Be³⁺ in a spherical cavity with a screening cloud: Temple and Lehmann bounds

In atomic units, H = −½∇² − 4/r + 2.25 − 0.1875r² acts in the 3D continuum region r < 2, with ψ = 0 at r = 2. The terms after the first two are the potential of a uniform cloud of charge −3 that fills the ball. Enclose E, the lowest level with ℓ = 1. Levels are counted within that sector.

Bounds, including intermediate ones, are rounded outwards (lower ones down, upper ones up). Gaps and percentages come from the printed numbers.

If E < ρ ≤ E₂, the second level, then (H − E)(H − ρ) ≥ 0. That gives Temple's E ≥ ⟨H⟩ − variance/(ρ − ⟨H⟩) whenever ⟨H⟩ < ρ. The terms 2.25 − 0.1875r² are at least 1.5. Removing the wall at r = 2 lowers every level, to the Coulomb level n = 1 + 2 = 3, so E₂ ≥ −4²/(2·3²) + 1.5 ≥ 0.6111. A share 0.52 of the kinetic energy holds −4/r above its level n = 2, −2/0.52. The other 0.48 sees the empty cavity, whose second level exceeds 7.459, so E₂ ≥ 0.48·7.459 − 2/0.52 + 1.5 ≥ 1.234. The tangent 4/r ≤ 1/r² + 4 turns the empty cavity's Bessel order 3/2 into 1/2. That function's second positive zero exceeds 6.283, so E₂ ≥ 6.283²/8 − 4 + 1.5 ≥ 2.434. Rounding down, take ρ = 2.4.

Put r = 2x and write the radial function as r f(x). On 0 < x < 1,
  Hf = [−x f″ − 4f′ − (16 − 18x + 6x³)f]/(8x).
The measure is x⁴ dx, and f needs f(1) = 0. The first three basis functions are
  f₁ = 1 − x,  Hf₁ = −(3/2)/x + 17/4 − (9/4)x − (3/4)x² + (3/4)x³
  f₂ = x − x²,  Hf₂ = −(1/2)/x − 3/4 + (17/4)x − (9/4)x² − (3/4)x³ + (3/4)x⁴
  f₃ = x² − x³,  Hf₃ = −5/4 + (1/4)x + (17/4)x² − (9/4)x³ − (3/4)x⁴ + (3/4)x⁵
i, j | ⟨fᵢ, fⱼ⟩ | ⟨fᵢ, Hfⱼ⟩ | ⟨Hfᵢ, Hfⱼ⟩
1, 1 | 1/105 | 17/1680 | 597/12320
1, 2 | 1/168 | 1/112 | 277/4928
2, 2 | 1/252 | 53/6160 | 349/5005
1, 3 | 1/252 | 137/18480 | 56569/960960
2, 3 | 1/360 | 421/55440 | 24683/320320
3, 3 | 1/495 | 5077/720720 | 128291/1441440

Alone, f₁ has ⟨H⟩ = 17/16 ≈ 1.063 and variance 3.959. Subtracting 3.959/1.337 ≈ 2.961 gives E ≥ −1.90.
The 2×2 secular equation 55ε² − 368ε + 171 = 0 has roots 0.50240 and 6.1886 (rounded up), so E ≤ 0.50240. Lehmann's vector, which maximizes the Temple bound, is near
  f = 3f₁ − 2f₂ = 3 − 5x + 2x²,
  Hf = −(7/2)/x + 57/4 − (61/4)x + (9/4)x² + (15/4)x³ − (3/2)x⁴,
with ⟨H⟩ = 1017/1672 ≈ 0.6083 and variance 0.9739. Subtracting 0.9739/1.792 ≈ 0.5435 gives E ≥ 0.064.
The 3×3 secular equation 1573ε³ − 32208ε² + 123453ε − 44040 = 0 has roots 0.39708, 4.5369 and 15.542 (rounded up), so E ≤ 0.39708. Lehmann's vector is near
  f = 6f₁ − 9f₂ + 4f₃ = 6 − 15x + 13x² − 4x³,
  Hf = −(9/2)/x + 109/4 − (203/4)x + (131/4)x² + (9/4)x³ − (39/4)x⁴ + 3x⁵,
with ⟨H⟩ = 13489/31876 ≈ 0.423 and variance 0.3533. Subtracting 0.3533/1.977 ≈ 0.179 gives E ≥ 0.244.

More polynomials close the gap, which is given relative to Δ = E₂ − E ≈ 4.12:
functions | Ritz upper | Temple with Ritz's vector | Lehmann lower | gap/Δ | seconds
1 | 1.1 | −1.9 | −1.9 | 0.73 | 0.002
2 | 0.51 | −0.34 | 0.08 | 0.10 | 0.002
3 | 0.40 | 0.16 | 0.25 | 0.036 | 0.003
4 | 0.384 | 0.354 | 0.364 | 0.0049 | 0.004
6 | 0.382319 | 0.382243 | 0.382278 | 1.0e-5 | 0.007
8 | 0.3823178131 | 0.3823177908 | 0.3823178032 | 2.4e-9 | 0.01

The lower bound that each floor gives, with three functions (the last is min Hψ/ψ for a polynomial with one node):
floor | ρ | Lehmann
free atom | 0.6111 | −1.015
shared kinetic energy | 1.234 | 0.050
inverse-square tangent | 2.434 | 0.260
local energy | 4.5 | 0.364
At ρ = 2.4, raising the lower bound from 0.25 to 0.3823178032 closes 88% of the 3-function gap.

Local-energy bounds on the lowest level at four values of ℓ:
ℓ | lower | upper
0 | −5.7850 | −5.7849
1 | 0.3823 | 0.3824
2 | 2.6965 | 2.6966
3 | 4.9117 | 4.9118
So E lies above the lowest level of ℓ = 0, and below every level of ℓ = 2 and 3.